Sturmian bounds for Be₂LiHeH₂¹⁴⁺ as a piece of the body-centred cubic lattice

Nuclei 1–6, of charges 1, 4, 1, 4, 3, 2, are fixed at (0,0,0), (0,2,0), (1,1,1), (2,0,0), (2,2,0) and (3,3,1), in units of 0.5/√3. An electron in ℝ³, at distances r₁, …, r₆ from them, has H = −½Δ − 1/r₁ − 4/r₂ − 1/r₃ − 4/r₄ − 3/r₅ − 2/r₆ in atomic units. We enclose its ground energy E.

Bounds are rounded outwards (lower ones down, upper ones up), and the ratios Mv/v up for E's lower bound and down for its upper one. Gaps and percentages of −E come from the printed bounds.

The point group Cs makes the sites within {2,4} equivalent. The table gives the distances Rᵢⱼ, the potential of the other charges Zⱼ, and ⟨H⟩ (rounded up) in each nucleus's own 1s orbital. Distances, overlaps and matrices are shown rounded, but used unrounded.
site | to 1 | to 2 | to 3 | to 4 | to 5 | to 6 | Σ Zⱼ/Rᵢⱼ | 1s energy
1 | 0 | 0.577 | 0.5 | 0.577 | 0.816 | 1.26 | 21.1 | −12.0
2 | 0.577 | 0 | 0.5 | 0.816 | 0.577 | 0.957 | 15.9 | −23.5
3 | 0.5 | 0.5 | 0 | 0.5 | 0.5 | 0.816 | 26.4 | −12.8
5 | 0.816 | 0.577 | 0.5 | 0.577 | 0 | 0.5 | 21.1 | −23.6
6 | 1.26 | 0.957 | 0.816 | 0.957 | 0.5 | 0 | 16.4 | −16.0
Site 5 gives E ≤ −23.6, and merging all 15 units of charge gives E ≥ −112.5.

In the inner product of −½Δ + k²/2, k/rᵢ = Σₙ Pᵢₙ/n, where Pᵢₙ projects on the n² Sturmians of shell n about site i (hydrogen orbitals, all with exponent k). So H ≥ −k²/2 exactly when K = Σ ZᵢPᵢₙ/n is at most k (Birman–Schwinger). Past shell N, replacing 1/n by 1/(N+1) raises K and gives a lower bound on E, while replacing it by 0 gives an upper bound. As Σₙ Pᵢₙ = 1, either leaves a finite matrix.

For N = 1, K ≤ 7.5 + ½Σ ZᵢPᵢ₁, and that sum's nonzero eigenvalues are those of Mᵢⱼ = S(Rᵢⱼ)Zⱼ, with the overlap S(R) = (1+kR)e^(−kR). For a positive v, the top one lies between the least and greatest (Mv)ᵢ/vᵢ (Collatz–Wielandt). At k = 9.7, S(0.5) = 0.046, S(0.577) = 0.024, S(0.816) = 0.0032, S(0.957) = 0.00095 and the rest are under 0.0005. Here are M, with its columns summed over equivalent sites, and a v:
M | 1 | 2,4 | 3 | 5 | 6 | v | Mv/v
1 | 1 | 0.195 | 0.046 | 0.010 | <0.001 | 1 | 1.251
2 | 0.024 | 4.013 | 0.046 | 0.073 | 0.002 | 1 | 4.159
3 | 0.046 | 0.366 | 1 | 0.137 | 0.006 | 1 | 1.557
5 | 0.003 | 0.195 | 0.046 | 3 | 0.092 | 1 | 3.336
6 | <0.001 | 0.008 | 0.003 | 0.137 | 2 | 1 | 2.149
So K ≤ 7.5 + 4.159/2 ≤ 9.7, and E ≥ −47.045.
For the upper bound, K ≥ Σ ZᵢPᵢ₁. At k = 5.1, S(0.5) = 0.277, S(0.577) = 0.208, S(0.816) = 0.080, S(0.957) = 0.045 and S(1.26) = 0.012. Here are M, with its columns summed over equivalent sites, and a v:
M | 1 | 2,4 | 3 | 5 | 6 | v | Mv/v
1 | 1 | 1.661 | 0.277 | 0.241 | 0.024 | 2 | 7.162
2 | 0.208 | 4.321 | 0.277 | 0.623 | 0.089 | 6 | 5.123
3 | 0.277 | 2.218 | 1 | 0.832 | 0.161 | 4 | 5.584
5 | 0.080 | 1.661 | 0.277 | 3 | 0.554 | 5 | 5.468
6 | 0.012 | 0.357 | 0.080 | 0.832 | 2 | 2 | 5.321
So K reaches 5.123 ≥ 5.1, and E ≤ −13.005.

More shells, with k tuned, give these bounds in interval arithmetic. Only functions invariant under Cs are needed, as the ground state is positive.
N | functions | tail 15/(N+1) | lower | upper | gap/(−E) | time
1 | 5 | 15/2 | −45.4 | −13.4 | 117% | 20 ms
2 | 21 | 5 | −31.4 | −19.8 | 43% | 20 ms
3 | 54 | 15/4 | −28.3 | −24.6 | 14% | 20 ms
4 | 110 | 3 | −27.7 | −26.5 | 4.4% | 30 ms
6 | 315 | 15/7 | −27.43 | −27.10 | 1.2% | 80 ms
8 | 684 | 5/3 | −27.37 | −27.20 | 0.62% | 0.4 s
11 | 1650 | 5/4 | −27.328 | −27.264 | 0.23% | 2.7 s
From N = 6 to 11 the gap falls like N^−2.7. The upper bound passes site 5's −23.6 by N = 3. An uncertified Ritz calculation in 348 Gaussians gives −27.304.

A cut only misprices the weight beyond it. Here, uncertified, are the N = 11 trial state's weights ⟨Pᵢₙ⟩ in percent, the Gaussians' ⟨1/rᵢ⟩ = −∂E/∂Zᵢ, and the same derivative of the N = 2 lower bound.
site | n=1 | 2 | 3 | 4 | 5 | 6 | n>6 | ⟨1/rᵢ⟩ | at N=2
1 | 4.7 | 23.5 | 40.0 | 22.0 | 4.4 | 1.8 | 3.6 | 1.74 | 2.42
2 | 24.2 | 27.1 | 27.9 | 14.1 | 2.7 | 1.3 | 2.7 | 2.45 | 4.21
3 | 19.3 | 45.9 | 27.1 | 3.0 | 2.0 | 0.7 | 2.0 | 2.49 | 2.77
5 | 32.1 | 36.4 | 21.9 | 5.1 | 1.8 | 0.8 | 1.9 | 2.82 | 2.97
6 | 1.8 | 10.3 | 28.2 | 33.6 | 16.2 | 3.4 | 6.5 | 1.38 | 2.25
So ⟨−½Δ⟩ ≈ −27.30 + 1.74 + 8×2.45 + 2.49 + 3×2.82 + 2×1.38 ≈ 7.8. Cutting only some sites from 8 shells to 2 drops the lower bound from −27.37 to −28.59 for {2,4} (4.5% of −E), −28.13 for {6} (2.8%), −27.61 for {5} (0.88%), −27.55 for {1} (0.66%) and −27.43 for {3} (0.22%).

Multiplying every length by t, at N = 8, with the nuclear repulsion U ≥ 135.4/t:
t | E | gap/(−E) | E + U at least
0.25 | [−64.133, −64.086] | 0.073% | 477
0.5 | [−43.626, −43.552] | 0.17% | 227
0.75 | [−33.46, −33.34] | 0.36% | 147
1 | [−27.37, −27.20] | 0.63% | 108
1.25 | [−23.33, −23.10] | 1.0% | 84.9
1.5 | [−20.49, −20.16] | 1.6% | 69.7
2 | [−16.98, −16.25] | 4.5% | 50.7
E rises with t (Lieb–Simon), so each row's lower bound holds out to the next, starting from −112.5 at t = 0. That keeps E + U above Be³⁺'s −8 for all t ≤ 2.